Exactly solvable pieces for the spin-1 Heisenberg model on a bond-depleted diamond lattice, J = (1, 1, 1, 1)

Spins 1 sit on an infinite diamond lattice with 1/8 of its bonds removed. Its 3D cell has four sites (A1, A2, B1, B2), and B2(0,0,1) is B2 shifted by (0,0,1) cells. Each cell's seven bonds form four symmetry classes:
class 1, J₁ = 1: A1–B1, A2–B2 (making dimers)
class 2, J₂ = 1: B1–B2(0,0,1), B1–B2(1,0,1) (making chains)
class 3, J₃ = 1: A1–A2(0,1,0), A1–A2(−1,1,0) (making chains)
class 4, J₄ = 1: A1–A2 (making dimers)
H = Σ J Sᵢ·Sⱼ counts each bond once, with ħ = 1. Bound the ground-state energy per site, e.

Decimal bounds are rounded outwards (lower ones down, upper ones up). Gaps and percentages come from the printed numbers.

Let cₖ be the mean of ⟨S·S⟩ over class k. The classes have 1/2, 1/2, 1/2 and 1/4 bonds per site, so e = (1/2)c₁ + (1/2)c₂ + (1/2)c₃ + (1/4)c₄. An operator inequality on a small piece, averaged over its symmetry copies, constrains c₁, c₂, c₃ and c₄ in any state. Minimizing e under such constraints gives a lower bound. A piece's sites are numbered as listed, and a sum of spins shares its letter with its quantum number.

Single bonds allow −2 ≤ c₁, c₂, c₃, c₄ ≤ 1, so e ≥ −7/2, with the optimum c = (−2, −2, −2, −2).

Stars.
(a) On the three-arm star {B1, A1, B2(0,0,1), B2(1,0,1)}, K = S₂+S₃+S₄ and T = S₁+K give S₁·K = (1/2)T(T+1) − (1/2)K(K+1) − 1, with minimum −4 at (K, T) = (3, 2) (next −3 at (2, 1), then −2 at (1, 0)). Its bonds 1–2 (class 1) and 1–3, 1–4 (class 2) give c₁ + 2c₂ ≥ −4, which the last optimum's −6 violates.
(b) On the four-arm star {A1, A2, B1, A2(0,1,0), A2(−1,1,0)}, K = S₂+S₃+S₄+S₅ and T = S₁+K give S₁·K = (1/2)T(T+1) − (1/2)K(K+1) − 1, with minimum −5 at (K, T) = (4, 3) (next −4 at (3, 2), then −3 at (2, 1)). Its bonds 1–3 (class 1), 1–4, 1–5 (class 3) and 1–2 (class 4) give c₁ + 2c₃ + c₄ ≥ −5, which the last optimum's −8 violates.
By (a) and (b), e = (1/4)(c₁ + 2c₂) + (1/4)(c₁ + 2c₃ + c₄) ≥ −1 − 5/4 = −9/4, now at c = (−2, −1, −1, −1).

Trial states give upper bounds.
Put A2 and B1 down and A1 and B2 up in every cell. Then 2 of 2, 2 of 2, 2 of 2 and 1 of 1 bonds are antiparallel, so c = (−1, −1, −1, −1) and e ≤ −7/4 = −1.75.
On each antiparallel bond, with i up and j down, now apply exp(−2iθ SˣᵢSʸⱼ), and write s = sin θ, u = cos θ. These gates commute, and a partner of spin S shortens a site's mean spin by u^(2S). Summing 2S over a site's partners gives m = 8 (A1, A2) and 6 (B1, B2). With g = uᵐ⁻¹, a gated bond's ⟨S·S⟩ is multiplied by gᵢgⱼ + s(gᵢ + gⱼ):
  c₁ = −u¹² − su⁵ − su⁷
  c₂ = −u¹⁰ − 2su⁵
  c₃ = −u¹⁴ − 2su⁷
  c₄ = −u¹⁴ − 2su⁷
At s = 0.15, c ≈ (−1.15259, −1.17586, −1.12977, −1.12977) and e ≤ −2.0115.

Each row keeps the pieces above it, except in the last column. Gaps run from the exact fractions above to the −2.0115 of the gated state, relative to its magnitude.
pieces added | inequalities kept for these pieces (the strongest for each left side) | e ≥ | gap | e ≥ from these and single bonds
single bonds | 8 | −3.5000 | 74% | −3.5000
stars | 11 | −2.2500 | 12% | −2.2500
Of the inequalities kept in all rows together, nine aren't printed above, as no bound in the table needs them.

So −2.2500 ≤ e ≤ −2.0115. The gated state leaves slack 0.4957 in (a) and 0.4581 in (b). Multiplied by 1/4 and 1/4, that is 52% and 48% of the gap of 0.2385. With e ≤ −2.0115, the inequalities above force c₁ ≤ 0.954; c₂ ≤ −0.523; c₃ ≤ −0.023.

Varying J₃ alone also uses:
  c₁ + c₄ ≥ −3, from equal weights on the two-arm star {A1, A2, B1}
  2c₃ + c₄ ≥ −4, from equal weights on the three-arm star {A1, A2, A2(0,1,0), A2(−1,1,0)}
  c₁ + 2c₃ ≥ −4, from equal weights on the three-arm star {A1, B1, A2(0,1,0), A2(−1,1,0)}
The bound is then a broken line:
J₃ | optimal c | e ≥
0 to 1 | (−2, −1, −1, −1) | −7/4 − (1/2)J₃
1 to 2 | (−1, −3/2, −3/2, −1) | −3/2 − (3/4)J₃